A wire network of eight cells at flux 2/5 per square

· 1 2 3 ·
2 2 2 2 4
5 6 7 8 ·

Equal digits mark the unit squares of one cell, and thin wires follow the cells' outlines. With f = 2/5 flux quanta per square, bound the lowest eigenvalue λ of (−i d/ds − a)², where a is the vector potential along a wire and junctions are Kirchhoff. In a superconductor, λ sets the Little–Parks shift of Tc.

Bounds are rounded outwards (lower ones down, upper ones up). Percentages come from the printed bounds.

From the picture's lower left corner, the junctions are at A(2, 3), B(3, 3), C(1, 2), D(4, 2), E(0, 1), F(1, 1), G(2, 1), H(3, 1), I(4, 1), J(1, 0), K(2, 0), L(3, 0). A ring of length P whose flux is δ from an integer costs at least (2πδ/P)². Share out each wire's kinetic energy among rings:

cells enclosed | wires | P | flux | level | share | share×level ≥
1 | AC AC′ | 4 | 2/5 | π²/25 | 1/4 | 0.0986
3 | BD BD′ | 4 | 2/5 | π²/25 | 1/4 | 0.0986
4 | DI DI′ | 4 | 2/5 | π²/25 | 1/4 | 0.0986
5 | EF EJ FJ | 4 | 2/5 | π²/25 | 1/4 | 0.0986
6 | FG FJ GK JK | 4 | 2/5 | π²/25 | 1/4 | 0.0986
7 | GH GK HL KL | 4 | 2/5 | π²/25 | 1/4 | 0.0986
8 | HI HL IL | 4 | 2/5 | π²/25 | 1/4 | 0.0986
1, 2 | AB AC′ BD′ CE DI EF FG GH HI | 12 | 12/5 | π²/225 | 1/2 | 0.0219
2, 3 | AB AC BD CE DI EF FG GH HI | 12 | 12/5 | π²/225 | 1/4 | 0.0109
2, 3, 4, 5, 6, 7, 8 | AB AC BD CE DI′ EJ IL JK KL | 16 | 22/5 | π²/400 | 1/4 | 0.0061

No wire's shares may exceed 1 in all, and each wire collects share×level from every ring through it. The phase θ is for later.

wire | cells beside it | ℓ | θ = 2πf∫x dy | share used | cost per probability
AB | 2 | 1 | 0 | 1 | 0.0219 + 0.0109 + 0.0061 = 0.0389
AC | 1, 2 | 2 | −8π/5 | 3/4 | 0.0986 + 0.0109 + 0.0061 = 0.1156
AC′ | 1 | 2 | −4π/5 | 3/4 | 0.0986 + 0.0219 = 0.1205
BD | 3 | 2 | −16π/5 | 3/4 | 0.0986 + 0.0109 + 0.0061 = 0.1156
BD′ | 2, 3 | 2 | −12π/5 | 3/4 | 0.0986 + 0.0219 = 0.1205
CE | 2 | 2 | 0 | 1 | 0.0219 + 0.0109 + 0.0061 = 0.0389
DI | 2, 4 | 1 | −16π/5 | 1 | 0.0986 + 0.0219 + 0.0109 = 0.1314
DI′ | 4 | 3 | −4π | 1/2 | 0.0986 + 0.0061 = 0.1047
EF | 2, 5 | 1 | 0 | 1 | 0.0986 + 0.0219 + 0.0109 = 0.1314
EJ | 5 | 2 | 0 | 1/2 | 0.0986 + 0.0061 = 0.1047
FG | 2, 6 | 1 | 0 | 1 | 0.0986 + 0.0219 + 0.0109 = 0.1314
FJ | 5, 6 | 1 | −4π/5 | 1/2 | 0.0986 + 0.0986 = 0.1972
GH | 2, 7 | 1 | 0 | 1 | 0.0986 + 0.0219 + 0.0109 = 0.1314
GK | 6, 7 | 1 | −8π/5 | 1/2 | 0.0986 + 0.0986 = 0.1972
HI | 2, 8 | 1 | 0 | 1 | 0.0986 + 0.0219 + 0.0109 = 0.1314
HL | 7, 8 | 1 | −12π/5 | 1/2 | 0.0986 + 0.0986 = 0.1972
IL | 8 | 2 | −16π/5 | 1/2 | 0.0986 + 0.0061 = 0.1047
JK | 6 | 1 | 0 | 1/2 | 0.0986 + 0.0061 = 0.1047
KL | 7 | 1 | 0 | 1/2 | 0.0986 + 0.0061 = 0.1047

The cheapest wire bounds the whole, so λ ≥ 0.0389, set by AB and CE. From above, London's trial state has constant modulus. If its phase winds (0, 3, 0, 0, 0, 0, 1, 0) times around the cells, its loop currents 2πj obey Kirchhoff's equations, with lengths as resistances and winding − flux as the source:

4j₁ − 2j₂ = −2/5
−2j₁ + 12j₂ − 2j₃ − j₄ − j₅ − j₆ − j₇ − j₈ = 3 − 2
−2j₂ + 4j₃ = −2/5
−j₂ + 4j₄ = −2/5
−j₂ + 4j₅ − j₆ = −2/5
−j₂ − j₅ + 4j₆ − j₇ = −2/5
−j₂ − j₆ + 4j₇ − j₈ = 1 − 2/5
−j₂ − j₇ + 4j₈ = −2/5

Thus j ≈ (−0.081513, 0.036975, −0.081513, −0.090756, −0.112870, −0.088456, 0.122070, −0.060239), and Σj×(right side) ≈ 0.31636. Times 4π², over the total length 28, this gives λ ≤ 0.4461. The windings (0, 2, 0, 0, 0, 1, 0, 1) give the next-lowest value, 0.4717.

Solving on each wire gives an exact count. The levels below k² number Σ⌊kℓ/π⌋ plus the negative pivots of the Hermitian matrix with diagonal Σ cot kℓ and off-diagonals −Σexp(iθ)/sin kℓ.

Here every kℓ is below π, so only the pivots count.

k | pivots, A to L | count
0.5696 | 2.48, 1.10, 0.960, 1.82, 1.15, 1.69, 2.65, 3.39, 1.74, 0.960, 1.69, 0.031 | 0
0.5697 | 2.48, 1.10, 0.959, 1.82, 1.15, 1.68, 2.64, 3.38, 1.73, 0.944, 1.67, −0.038 | 1

The count gives 0.32444 ≤ λ ≤ 0.32456. The rings reach 12% of that upper bound, and London's exceeds it by 37%.

The three methods at this and other fields:

flux f | rings' bound, best shares | λ | London's bound | windings
1/16 | 0.0248 | 0.0475 to 0.0476 | 0.0554 | (0, 0, 0, 0, 0, 0, 0, 0)
1/8 | 0.0385 | 0.0498 to 0.0499 | 0.0527 | (0, 1, 0, 0, 0, 0, 0, 0)
3/16 | 0.0503 | 0.117 to 0.118 | 0.159 | (0, 1, 0, 0, 0, 0, 0, 0)
1/4 | 0.0600 | 0.168 to 0.169 | 0.211 | (0, 2, 0, 0, 0, 0, 0, 0)
3/8 | 0.0375 | 0.300 to 0.301 | 0.441 | (0, 3, 0, 0, 0, 0, 1, 0)
2/5 | 0.0419 | 0.32444 to 0.32456 | 0.447 | (0, 3, 0, 0, 0, 0, 1, 0)
1/2 | 0.0655 | 0.377 to 0.378 | 0.527 | (0, 3, 0, 0, 0, 1, 0, 1)